Temple and Schur bounds for Cu₃Ni₂ as a trigonal bipyramid without equatorial bonds

Sites 1, 2, 3 are Cu²⁺ (s = 1/2); sites 4, 5 are Ni²⁺ (s = 1). H = Σ J Sᵢ·Sⱼ over 6 bonds (model values, cm⁻¹):
J = 80 on 3–4
J = 60 on 1–4, 1–5, 2–4, 2–5, 3–5
Bound E(S), the lowest energy of total spin S, and find the ground state's spin.

Bounds are rounded outwards (lower ones down, upper ones up), and the squared elements w and the terms of Schur's sum are rounded up. Errors and differences come from the printed numbers.

With S(…) summing spins, H is H₀ = 60 S(1,2,3)·S(4,5) plus V = 20 S₃·S₄. If S(1,3), S(1,2,3) and S(4,5) have spins a, b and c, H₀ has Kambe's levels ε = −30 b(b+1) − 30 c(c+1) + 30 S(S+1). Also 20 S₃·S₄ ≥ −20×(1/2)×(1 + 1) = −20.

By Weyl, a sector's nth level is at least its nth ε − 20; ρ is this bound for n = 2. Its first Kambe state has ⟨H⟩ = η ≥ E, where each bond of V adds J × projection factors × the dot product of the groups it joins. V's squared elements w to other states follow from 6j symbols, and only nonzero ones are listed. Temple gives E ≥ η − Σw/(ρ − η) if η < ρ. The Schur complement gives E ≥ L if L < ρ and Σ w/(ε − 20 − L) ≤ η − L.

S = 1/2, 6 multiplets: (a, b, c) = (1, 3/2, 2) at ε = −270, (1, 3/2, 1) at −150, (0, 1/2, 1) at −60, (1, 1/2, 1) at −60, …
  η = −270 + 20×(1/3)×(1/2)×(−9/2) = −285, and ρ = −170.
  To (1, 3/2, 1) at −150: w = 20²×5/144 < 13.89
  To (0, 1/2, 1) at −60: w = 20²×5/24 < 83.34
  To (1, 1/2, 1) at −60: w = 20²×5/72 < 27.78
  Temple: E ≥ −285 − 125.01/115 ≥ −286.088.
  Schur: L = −285.661 works, as 13.89/115.661 + 83.34/205.661 + 27.78/205.661 ≤ 0.1201 + 0.4053 + 0.1351 = 0.6605 ≤ 0.661.

S = 3/2, 7 multiplets: (a, b, c) = (1, 3/2, 2) at ε = −180, (0, 1/2, 2) at −90, (1, 1/2, 2) at −90, (1, 3/2, 1) at −60, …
  η = −180 + 20×(1/3)×(1/2)×(−3) = −190, and ρ = −110.
  To (0, 1/2, 2) at −90: w = 20²×3/16 = 75
  To (1, 1/2, 2) at −90: w = 20²×1/16 = 25
  To (1, 3/2, 1) at −60: w = 20²×1/9 < 44.45
  To (0, 1/2, 1) at 30: w = 20²×5/48 < 41.67
  To (1, 1/2, 1) at 30: w = 20²×5/144 < 13.89
  Temple: E ≥ −190 − 200.01/80 ≥ −192.501.
  Schur: L = −191.894 works, as 75/81.894 + 25/81.894 + 44.45/111.894 + 41.67/201.894 + 13.89/201.894 ≤ 0.9159 + 0.3053 + 0.3973 + 0.2064 + 0.0688 = 1.8937 ≤ 1.894.

Diagonalization certifies −285.58235 ≤ E(1/2) ≤ −285.58234. Errors from that upper end, relative to η − E ≈ −285 + 285.58234 = 0.58234, with Schur and Ritz keeping the lowest Kambe states exactly:
  Weyl: ≥ −290 (759%)
  Temple: ≥ −286.088 (87%)
  1 state: ≥ −285.661 (14%), ≤ −285 (100%)
  2 states: ≥ −285.637 (9.4%), ≤ −285.109 (81%)
  4 states: ≥ −285.58235 (<0.01%), ≤ −285.58225 (0.015%)
Second-order perturbation theory, −285 − 13.89/120 − 83.34/210 − 27.78/210 ≈ −285.645, is too low by 11% of η − E.

For other spins Weyl gives E(5/2) ≥ −50 from (1, 3/2, 2), E(7/2) ≥ 160 from (1, 3/2, 2). So S = 1/2 is lowest, by between −191.894 + 285.58234 = 93.68834 and −190 + 285.58235 = 95.58235 cm⁻¹.